A quantum Hall bilayer at total filling 2/5 of a Landau level that is 90% n = 1 and 10% n = 0, with Yukawa repulsion

Spin-polarized electrons, half in each of two infinite planes, are confined to a Landau level that is 90% n = 1 and 10% n = 0, at total filling ν = 2/5, with no tunnelling. Lengths are in magnetic lengths ℓ, and energies in e²/ℓ. The pair potential is v(r) = exp(−r)/r, with transform v̂(k) = 2π/√(k² + 1). The level's form factor is F = 1 − (9/20)x, with x = k². Between the layers it is v_o = v(√(r² + d²)), for separations d = 0.3, 0.6 and 2. We bound ε, the least interaction energy per particle less the uniform mean field, in this projected model.

Bounds are rounded outwards: lower ones and their terms down, and upper ones (the trial states' energies) up. Gaps and percentages come from the printed numbers.

A particle has on average aₘ ≥ 0 partners of relative angular momentum m in its own layer, and bₘ ≥ 0 in the other. The guiding centres Rⱼ have three nonnegative structure factors s = ⟨|Σⱼσⱼ exp(ik·Rⱼ)|²⟩/N, averaged over angles. In s₊, σ = 1 and the mean density's peak is removed; in s₋, σ = ±1 by layer; and in sₓ, σ flips the layer. With [f] = ∫s f exp(−x/2) dx, x = k² and Laguerre's Lₘ(x),

aₘ = 2/5 − 2(−1)ᵐ + ([Lₘ]₊ + [Lₘ]₋)/2, bₘ = 2/5 + ([Lₘ]₊ − [Lₘ]₋)/2, [Lₘ]ₓ = (−1)ᵐ(2 − bₘ).

The last relation holds because swapping a pair's labels is, by the statistics, swapping its positions. Likewise aₘ = 0 for even m. With U_± = F²(v̂ ± v̂_o)/(8π), ε = ε₀ + ([U₊]₊ + [U₋]₋)/2, where ε₀ = −½∫(U₊ + U₋) exp(−x/2) dx = −0.21312, rounded down. Since s ≥ 0, any W ≤ U has [W] ≤ [U], and any Y ≥ 0 has [Y] ≥ 0. A certificate is a W whose moment the constraints bound from below. Interval arithmetic proves each inequality for all x > 0.

d = 0.3.
W₊ = 0.0565L₀ + 0.00755L₁ + 0.05L₂ + 0.00605L₃ = 0.1201 − 0.1257x + 0.06815x²/2 − 0.00605x³/6 ≤ U₊
W₋ = 0.0305L₀ + 0.00755L₁ + 0.0221L₂ + 0.00165L₃ = 0.0618 − 0.0567x + 0.02705x²/2 − 0.00165x³/6 ≤ U₋
Y = 0.0001L₀ ≥ 0

x | 0.5 | 1.3 | 2.6 | 4 | 6.8 | 10.3 | 15
U₊ | 0.2075 | 0.0464 | 0.0060 | 0.1081 | 0.5442 | 1.341 | 2.689
W₊ | 0.0656 | 0.0121 | 0.0059 | 0.0980 | 0.5239 | 1.339 | 2.498
U₋ | 0.0377 | 0.0104 | 0.0017 | 0.0350 | 0.2155 | 0.6242 | 1.444
W₋ | 0.0368 | 0.0103 | 0.0010 | 0.0338 | 0.2152 | 0.6122 | 1.326
Y | 0.0001 | 0.0001 | 0.0001 | 0.0001 | 0.0001 | 0.0001 | 0.0001

So [W₊]₊ + [W₋]₋ − [Y]ₓ = 0.2724 − 0.2402ν + 0.0261b₀ + 0.0151a₁ + 0.0279b₂ + 0.0077a₃ + 0.0044b₃, and ε ≥ −0.21312 + 0.08816 = −0.12496.

d = 0.6.
W₊ = 0.0615L₀ + 0.0145L₁ + 0.0445L₂ + 0.006L₃ = 0.1265 − 0.1215x + (1/16)x²/2 − 0.006x³/6 ≤ U₊
W₋ = 0.0495L₀ + 0.0145L₁ + 0.0335L₂ + 0.004L₃ = 0.1015 − 0.0935x + 0.0455x²/2 − 0.004x³/6 ≤ U₋

x | 0.5 | 1 | 1.4 | 2.3 | 4 | 6.8 | 9.5 | 15
U₊ | 0.1814 | 0.0764 | 0.0308 | 0.0002 | 0.0903 | 0.4510 | 0.9459 | 2.254
W₊ | 0.0734 | 0.0353 | 0.0149 | 0.0002 | 0.0765 | 0.4309 | 0.9352 | 1.960
U₋ | 0.0638 | 0.0306 | 0.0134 | 0.0001 | 0.0528 | 0.3088 | 0.7091 | 1.879
W₋ | 0.0604 | 0.0301 | 0.0134 | −0.0013 | 0.0488 | 0.3080 | 0.6949 | 1.568

So [W₊]₊ + [W₋]₋ = 0.3 − 0.253ν + 0.012b₀ + 0.029a₁ + 0.011b₂ + 0.01a₃ + 0.002b₃, and ε ≥ −0.21312 + 0.09940 = −0.11372.

d = 2.
W₊ = 0.0715L₀ + 0.024L₁ + 0.044L₂ + 0.0075L₃ = 0.147 − 0.1345x + 0.0665x²/2 − 0.0075x³/6 ≤ U₊
W₋ = 0.0705L₀ + 0.024L₁ + 0.044L₂ + 0.0075L₃ = 0.146 − 0.1345x + 0.0665x²/2 − 0.0075x³/6 ≤ U₋

x | 0.5 | 1 | 1.7 | 1.8 | 4 | 7.5 | 7.7 | 10
U₊ | 0.1332 | 0.0566 | 0.0087 | 0.0056 | 0.0724 | 0.4851 | 0.5164 | 0.9246
W₊ | 0.0879 | 0.0445 | 0.0083 | 0.0053 | 0.0610 | 0.4812 | 0.5121 | 0.8770
U₋ | 0.1120 | 0.0503 | 0.0081 | 0.0052 | 0.0707 | 0.4823 | 0.5136 | 0.9222
W₋ | 0.0869 | 0.0435 | 0.0073 | 0.0043 | 0.0600 | 0.4802 | 0.5111 | 0.8760

So [W₊]₊ + [W₋]₋ = 0.334 − 0.294ν + 0.001b₀ + 0.048a₁ + 0.015a₃, and ε ≥ −0.21312 + 0.10820 = −0.10492.

Upper bounds come from Hartree–Fock states. In a coherent one every electron is in the layers' even superposition, and in a staggered one each layer has its own shifted copy of the pattern. One crystal with nearly the same aₘ as another is left out.

State | d = 0.3 | d = 0.6 | d = 2
coherent uniform occupation | −0.0674 | −0.0579 | −0.0450
coherent stripes | −0.0979 (period 4.5) | −0.0853 (period 4.6) | −0.0642 (period 4.5)
coherent triangular Wigner crystal | −0.1001 | −0.0873 | −0.0658
coherent triangular crystal of 2-particle bubbles | −0.0979 | −0.0853 | −0.0641
coherent triangular crystal of 3-particle bubbles | −0.0853 | −0.0743 | −0.0564
staggered stripes | −0.0938 (period 8.9) | −0.0806 (period 7.7) | −0.0771 (period 4.9)
staggered triangular Wigner crystal | −0.0910 | −0.0902 | −0.0889
staggered square Wigner crystal | −0.0959 | −0.0926 | −0.0876
staggered square crystal of 2-particle bubbles | −0.0900 | −0.0782 | –

Optimized lower bounds follow, first from the pair constraints up to a given m, and last with one group of them left out.

Constraints | d = 0.3 | d = 0.6 | d = 2 | Time
s ≥ 0 alone | −0.2132 | −0.2132 | −0.2132 | –
m ≤ 1 | −0.2132 | −0.2132 | −0.2132 | 0.06 s
m ≤ 3 | −0.1247 | −0.1132 | −0.1036 | 0.1 s
m ≤ 5 | −0.1243 | −0.1114 | −0.0963 | 0.1 s
m ≤ 7 | −0.1242 | −0.1113 | −0.0957 | 0.2 s
m ≤ 11 | −0.1239 | −0.1108 | −0.0956 | 0.3 s
m ≤ 15 | −0.1238 | −0.1107 | −0.0955 | 0.6 s
m ≤ 19 | −0.1238 | −0.1106 | −0.0955 | 0.6 s
m ≤ 19 without the statistics' zeros | −0.1238 | −0.1107 | −0.0956 | –
m ≤ 18 without aₘ ≥ 0 | −0.1310 | −0.1241 | −0.1193 | –
m ≤ 19 without bₘ ≥ 0 | −0.1499 | −0.1214 | −0.0961 | –
m ≤ 19 without sₓ ≥ 0 | −0.1238 | −0.1106 | −0.0955 | –

With gaps relative to the best trial energy:
At d = 0.3, −0.1238 ≤ ε ≤ −0.1001 (24%).
At d = 0.6, −0.1106 ≤ ε ≤ −0.0926 (19%).
At d = 2, −0.0955 ≤ ε ≤ −0.0889 (7.4%).

The first amplitudes at the relaxations' optima are uncertified, and 0 means under 0.0005.

m | 0 | 1 | 2 | 3 | 4 | 5 | 6 | 7
pseudopotential Vₘ in a layer | 0.208 | 0.0899 | 0.121 | 0.0377 | 0.0176 | 0.00949 | 0.00555 | 0.00343
d = 0.3, Vₘ across | 0.145 | 0.0740 | 0.0761 | 0.0337 | 0.0167 | 0.00917 | 0.00541 | 0.00336
d = 0.3, aₘ | 0 | 0 | 0 | 0 | 0 | 2.02 | 0 | 0
d = 0.3, bₘ | 0 | 0.36 | 0 | 0 | 1.62 | 2.76 | 0 | 0
d = 0.6, Vₘ across | 0.101 | 0.0575 | 0.0504 | 0.0270 | 0.0146 | 0.00832 | 0.00501 | 0.00315
d = 0.6, aₘ | 0 | 0 | 0 | 0 | 0 | 1.74 | 0 | 0.50
d = 0.6, bₘ | 0 | 0.49 | 0 | 0 | 0.66 | 3.69 | 0 | 0
d = 2, Vₘ across | 0.0202 | 0.0140 | 0.0102 | 0.00712 | 0.00485 | 0.00330 | 0.00226 | 0.00156
d = 2, aₘ | 0 | 0 | 0 | 0 | 0 | 0 | 0 | 1.45
d = 2, bₘ | 0 | 0.93 | 0 | 0 | 0.09 | 3.35 | 0 | 0